Two-sided bounds on the ionization energies of hydrogen sulfide

Hydrogen sulfide, H₂S, lies in the yz plane, with z pointing from S along the bisector of its two equal bonds. It has S–H = 1.35 Å and ∠HSH = 92°. Ĥ is the Coulomb Hamiltonian of 8 electrons (10 more are frozen) in 6 orbitals: 4a₁² 2b₂² 5a₁² 2b₁² of Hartree–Fock (RHF) in cc-pVDZ, and the 2 virtual combinations closest to the STO-3G space. Its rounded integrals define a finite-basis problem, not the continuum one. Energies are in eV, with totals counted from E(RHF) = −398.694 Eh. The Fock levels are 4a₁ −26.56 (73% on S), 2b₂ −15.82 (52% on H), 5a₁ −13.48 (79% on S), 2b₁ −10.35 (100% on S), 3b₂ 10.07 (52% on S) and 6a₁ 12.13 (52% on H). Percentages are uncertified weights of orbitals on sets of like atoms and, below, of vectors in excitations i → a of the RHF determinant (only the largest are listed).

ψ is the lowest of 37 ¹A₁ states (in C₂v). Bound the vertical ionization energies I₁ ≤ I₂ ≤ …, counted within each symmetry, to ²B₁, ²A₁ and ²B₂ states of H₂S⁺ in the same orbitals, with trial spaces of up to n + 1 holes and n particles (1h, 2h1p, …) and sharp floors under higher levels. Bounds are rounded outwards. Widths are taken from the printed bounds; other table entries, intermediate steps and diagnostics use unrounded values.

As exceptions, the intervals for I + ε and comparisons between bounds come from the printed numbers. In the tables, the Ritz value θ₁ is an upper bound, and so is rounded up.

A converged Temple bound fixes ψ's energy at −0.9191. Counted from there, Ritz values θ_j are upper bounds on I_j. Let W be the Gram matrix of their residuals, with W₁₁ = σ₁². Let β_m be level m + 1, rounded down after an untimed diagonalization and proved by a Cholesky factorization, so that I_(m+1) ≥ β_m. If θ_m < β_m, the eigenvalues of the m×m matrix θ_j δ_jk − W_jk/√((β_m − θ_j)(β_m − θ_k)) are lower bounds on I₁ to I_m (Lehmann; Temple for m = 1).

²B₁ has 49 states, beginning with 96% 2b₁ hole, 68% 2b₂ 2b₁ → 3b₂, 65% 5a₁ 2b₁ → 6a₁ and 62% 5a₁ 2b₁ → 6a₁, and β₁ = 23.37, β₂ = 25.61 and β₃ = 26.40. The bare 2b₁ hole has θ = 10.345 + 0.919, and 29% of its variance is from 2h1p terms; its largest part is 16% 2b₂ 5a₁ 2b₁ → 3b₂ 6a₁. At 3h2p, θ₁ = 9.926, θ₂ = 23.748, W₁₁ = 1.796, W₂₂ = 13.78 and |W₁₂| = 0.9529. Temple gives I₁ ≥ 9.926 − 1.796/(23.37 − 9.926) ≈ 9.79. For m = 2 the diagonal is 9.926 − 1.796/15.684 = 9.81 and 23.748 − 13.78/1.862 = 16.35, and the coupling 0.9529/√(15.684×1.862) = 0.176, so I₁ ≥ 9.80 and I₂ ≥ 16.35.
space | size | ms | θ₁ | σ₁ | I₁ ≥ (m = 1) | I₁ ≥ (m = 2) | I₁ ≥ (m = 3) | I₂ without β₁
1h | 1 | 0.3 | 11.27 | 6.90 | 7.33 | – | – | –
2h1p | 7 | 0.5 | 10.67 | 5.30 | 8.45 | 3.15 | – | [8.84, 24.23]
3h2p | 27 | 0.5 | 9.93 | 1.34 | 9.79 | 9.80 | 9.81 | [16.35, 23.75]
4h3p | 44 | 0.8 | 9.907 | 0.743 | 9.865 | 9.871 | 9.872 | [23.25, 23.38]
At 2h1p, m = 2 is 3.4 times looser than Temple.

²A₁ has 59 states, beginning with 96% 5a₁ hole, 70% 2b₁² → 6a₁, 47% 4a₁ hole and 40% 5a₁² → 6a₁, and β₁ = 22.90, β₂ = 24.86 and β₃ = 28.05. The bare 5a₁ hole has θ = 13.482 + 0.919, and 41% of its variance is from 2h1p terms; its largest part is 16% 2b₂² 5a₁ → 3b₂². At 2h1p, Temple gives I₁ ≥ 13.711 − 4.539²/(22.90 − 13.711) ≈ 11.46.
space | size | ms | θ₁ | σ₁ | I₁ ≥ (m = 1) | I₁ ≥ (m = 2) | I₁ ≥ (m = 3) | I₃ without β₂
1h | 2 | 0.6 | 14.41 | 6.49 | 9.44 | – | – | –
2h1p | 12 | 0.6 | 13.72 | 4.54 | 11.46 | −65.60 | 2.66 | [17.92, 26.14]
3h2p | 35 | 0.6 | 13.198 | 1.12 | 13.068 | 13.086 | 13.111 | [22.97, 25.06]
4h3p | 53 | 0.8 | 13.182 | 0.431 | 13.162 | 13.165 | 13.169 | [24.70, 24.88]
At 4h3p, m = 3 is 1.5 times as tight as Temple. At 2h1p, m = 2 is 35 times looser than Temple.

²B₂ has 56 states, beginning with 96% 2b₂ hole, 91% 2b₁² → 3b₂, 70% 5a₁² → 3b₂ and 49% 2b₂ 5a₁ → 6a₁, and β₁ = 21.34, β₂ = 26.80 and β₃ = 30.42. The bare 2b₂ hole has θ = 15.819 + 0.919, and 42% of its variance is from 2h1p terms; its largest part is 18% 4a₁ 2b₂ → 6a₁. At 2h1p, Temple gives I₁ ≥ 16.181 − 4.230²/(21.34 − 16.181) ≈ 12.71.
space | size | ms | θ₁ | σ₁ | I₁ ≥ (m = 1) | I₁ ≥ (m = 2) | I₁ ≥ (m = 3)
1h | 1 | 0.3 | 16.74 | 5.67 | 9.74 | – | –
2h1p | 11 | 0.6 | 16.19 | 4.23 | 12.71 | 11.69 | 14.88
3h2p | 33 | 0.9 | 15.730 | 0.779 | 15.621 | 15.671 | 15.687
4h3p | 51 | 0.9 | 15.7205 | 0.343 | 15.6994 | 15.7097 | 15.7123
At 2h1p, m = 3 is 2.7 times as tight as Temple.

The best bounds, including those from β, compare with Koopmans' theorem (ε is the Fock level, as rounded) as follows, for the distinct tabulated levels enclosed to within 2 eV:
state | largest part | I | width/I | Koopmans' −ε | I + ε
1 ²B₁ | 96% 2b₁ hole | [9.872, 9.907] | 0.35% | 10.35 | [−0.478, −0.443]
1 ²A₁ | 96% 5a₁ hole | [13.169, 13.182] | 0.099% | 13.48 | [−0.311, −0.298]
1 ²B₂ | 96% 2b₂ hole | [15.7123, 15.7205] | 0.052% | 15.82 | [−0.1077, −0.0995]
2 ²B₁ | 68% 2b₂ 2b₁ → 3b₂ | [23.37, 23.38] | 0.043% | – | –
3 ²A₁ | 47% 4a₁ hole | [24.86, 24.88] | 0.080% | – | –